First stop band of a dielectric stack of two layers

An infinite stack of period 1 has thicknesses d = 0.2 and 0.8 and permittivities ε = 5 and 3. Let ν be the period over the vacuum wavelength, and λ = (2πν)². At normal incidence −(p u′)′ = λ w u, with p = 1 and w = ε. Bound the edges ν₁ and ν₂ of the first gap.

Bounds are rounded outwards (lower ones down, upper ones up). Percentages come from the printed numbers, and those after “at least” are rounded down.

The edges are the two lowest antiperiodic eigenvalues λⱼ = 1/xⱼ, and by Hadamard's theorem the period's transfer matrix has (2 + tr T)/4 = Π(1 − λxⱼ). A layer with r = d/p, m = wd and φ² = λrm multiplies (u, pu′) by [[cos φ, r sin φ/φ], [−λm sin φ/φ, cos φ]]. The running product T is a power series with exact rational coefficients, shown here cut short and rounded:

through layer | r | m | T₁₁ | T₁₂ | T₂₁ | T₂₂
1 | 0.2 | 1 | 1 − 0.1λ + 0.0016667λ² | 0.2 − 0.0066667λ | −λ + 0.033333λ² | 1 − 0.1λ + 0.0016667λ²
2 | 0.8 | 2.4 | 1 − 1.86λ + 0.53393λ² | 1 − 0.53467λ | −3.4λ + 2.0013λ² | 1 − 1.54λ + 0.42087λ²

The full, unrounded product has
(2 + tr T)/4 ≈ 1 − 0.85 λ + 0.2387000 λ² − 0.02675116 λ³ + 0.001605105 λ⁴ − 5.991579×10⁻⁵ λ⁵ + …

The xⱼ are the Green's operator's eigenvalues, all positive, and Newton's identities give its traces sₙ = Σ xⱼⁿ:
s₁ = Σr Σm/4 = 1×3.4/4 = 0.85
s₂ ≈ 0.85 s₁ − 0.2387000 × 2 ≈ 0.2451000
s₃ ≈ 0.85 s₂ − 0.2387000 s₁ + 0.02675116 × 3 ≈ 0.08569348
s₄ ≈ 0.85 s₃ − 0.2387000 s₂ + 0.02675116 s₁ − 0.001605105 × 4 ≈ 0.03065215
s₅ ≈ 0.85 s₄ − 0.2387000 s₃ + 0.02675116 s₂ − 0.001605105 s₁ + 5.991579×10⁻⁵ × 5 ≈ 0.01109124

Since x₁ ≤ s₁, ν₁ ≥ 0.172 (Lyapunov, Krein). The ratio sₙ/sₙ₋₁ bounds x₁ from below, being a weighted mean of the xⱼ. Likewise the roots of (s₃ − xs₂)(s₅ − xs₄) = (s₄ − xs₃)² are Ritz values, and bound x₁ and x₂ from below. From these s₂ to s₅, x² − 0.541534x + 0.0642750 ≈ 0, so x₁ ≥ 0.36584 and x₂ ≥ 0.175. Each leaves less of s₅ for the other: x₁⁵ + x₂⁵ ≤ s₅, with x₂ ≤ x₁, gives x₁ ≤ 0.40523 and x₂ ≤ 0.340. The exact traces confirm all four. Without rounding, in terms of ν = 1/(2π√x), and ending at other traces, against a true gap of about 0.03068 (uncertified, from the roots of 2 + tr T):

last trace | ν₁ | ν₂ | share of the gap proved
1 | ≥ 0.172 | ≥ 0.244 | none
2 | [0.226, 0.297] | ≥ 0.268 | none
3 | [0.239, 0.270] | ≥ 0.269 | none
4 | [0.246, 0.266] | [0.271, 0.828] | 16.3%
5 | [0.250, 0.264] | [0.272, 0.380] | 26.1%
6 | [0.2549, 0.2588] | [0.280, 0.298] | 69.1%
7 | [0.25652, 0.25700] | [0.2860, 0.2887] | 94.5%
8 | [0.256718, 0.256766] | [0.28724, 0.28757] | 99.3%
9 | [0.2567376, 0.2567424] | [0.287396, 0.287437] | 99.9%

Nine traces take 15 ms and forbid 0.2567424 < ν < 0.287396, a band 11% as wide as its central frequency. By their upper bounds, the two edges supply at least 45% and 36% of s₁, and 66% and 33% of s₃. The travel time is Σ√(rm) ≈ 0.4472 + 1.386, so Bragg's condition gives ν ≈ 0.273, inside the gap.